A Landau-level droplet of twelve bosons at L = 29 with contact repulsion: bounds from smaller clusters

Twelve bosons in the plane are restricted to one Landau level, with orbitals of angular momentum 0, 1, 2, … and total angular momentum L = 29, which leaves 3,655 states. A pair of relative angular momentum m (even) has the energy V_m = 1 at m = 0 and 0 beyond. Bound the least interaction energy E.

Bounds are rounded outwards (lower ones down, upper ones up), the certificate's constant down, and the first term of each S(x) up. Gaps come from the printed numbers.

The energy is Σ V_m n_m, where n_m ≥ 0 is the mean number of pairs with that m, so conditions on the n_m bound it from below. The m of the 66 pairs sum to 12/2 times the part of L that isn't in the centre of mass, so Σ m n_m ≤ 12·29/2 = 174, a mean m ≤ 29/11. That allows n₂ = 66, so it gives only E ≥ 0.

The guiding-centre structure factor at wave number √x is a mean square. Averaged over directions, that says S(x) = 6 exp(x/2) + Σ n_m L_m(x) ≥ 0, with Laguerre's L_m. With the first term rounded up, that optimum has S(1.5) ≈ 12.71 + 66·(−0.875) ≈ −45.0. Imposing it at 19 points up to x = 5 gives 13.02, at n₀ ≈ 13.02, n₂ ≈ 37.68, n₆ ≈ 11.87 and n₈ ≈ 3.43 (rounded afterwards). The rounded certificate is V_m ≥ 0.5218 − 0.0925 m + 0.415 L_m(1.2) + 0.0625 L_m(1.5) for m = 0, 2, …, 28, so E ≥ 66·0.5218 − 0.0925·174 − 0.415·10.94 − 0.0625·12.71 ≥ 13.00. The unrounded certificate, which isn't printed, proves the stronger 13.02.

Clusters give another bound. Let e_k(M) be the least energy of k particles with angular momentum M. Any k of the twelve have the same energy per pair as the whole, and a mean internal M ≤ 29(k − 1)/11, so the lower convex hull of e_k over all M ≤ 29 bounds that energy. Only M near the mean are listed, but the hull also takes in the others, bounded by diagonalization or by the hull for k − 1.
k = 3, mean M ≤ 58/11: for M = 1 to 10, e₃ ≥ 3, 1.5, 0.75, 0.75, 0.75, 0, 0, 0, 0, 0. The one internal state at M = 3 has (3 V₀ + 9 V₂)/4. The hull rests on M = 3 and 6, so E ≥ (66/3)·[(8/33)·0.75 + (25/33)·0] ≥ 4.00.
k = 4, mean M ≤ 87/11: for M = 3 to 12, e₄ ≥ 3, 2, 1.9999, 1.3818, 1.3749, 0.6635, 0.6635, 0.6635, 0.6635, 0. The hull rests on M = 4 and 8, so E ≥ (66/6)·[(1/44)·2 + (43/44)·0.6635] ≥ 7.63.
k = 5, mean M ≤ 116/11: for M = 6 to 15, e₅ ≥ 3.7499, 3.547, 2.3764, 2.2579, 1.8005, 1.8005, 1.2296, 1.2296, 1.2296, 0.6294. The hull rests on M = 10 and 12, so E ≥ (66/10)·[(8/11)·1.8005 + (3/11)·1.2296] ≥ 10.85.
k = 6, mean M ≤ 145/11: for M = 9 to 18, e₆ ≥ 4.5863, 3.87, 3.8344, 3.1281, 3.1281, 2.6938, 2.1429, 2.1429, 2.1429, 1.7095. The hull rests on M = 12 and 15, so E ≥ (66/15)·[(20/33)·3.1281 + (13/33)·2.1429] ≥ 12.05.
k = 7, mean M ≤ 174/11: for M = 11 to 20, e₇ ≥ 6.4215, 5.7553, 5.7553, 4.9103, 4.4471, 4.4471, 3.9812, 3.4194, 3.4194, 2.9656. The hull rests on M = 15 and 18, so E ≥ (66/21)·[(8/11)·4.4471 + (3/11)·3.4194] ≥ 13.09.

From above, the best single configuration, in the orbitals 0⁴ 3⁷ 8¹ (exponents are occupations), has n₀, n₂, …, n₁₄ ≈ 20.72, 26.82, 7.78, 7.92, 0.20, 2.56, 0, 0 and, from all its unrounded n_m, E ≤ 20.73. Diagonalization gives 15.91, 30.92, 5.17, 10.67, 3.01, 0.24, 0.08, 0.004 and E ≤ 15.91.
bound | largest matrix | E ≥ | gap/15.91 | time
pairs | 1 | 0.00 | 100% | –
pairs and S(x) | 1 | 13.02 | 18% | 10 ms
k = 3 | 14 | 4.00 | 75% | 10 ms
k = 4 | 34 | 7.63 | 52% | 10 ms
k = 5 | 101 | 10.85 | 32% | 20 ms
k = 6 | 331 | 12.05 | 24% | 90 ms
k = 7 | 1175 | 13.09 | 18% | 1 s

For L = 26 to 31, the best of these methods, rerun at each L (reaching k = 8, 8, 8, 7, 7 and 7, with clusters capped at 1,600 states), put E in [15.74, 17.47], [15.01, 16.68], [14.27, 16.47], [13.09, 15.91], [12.50, 15.00], [11.92, 14.84].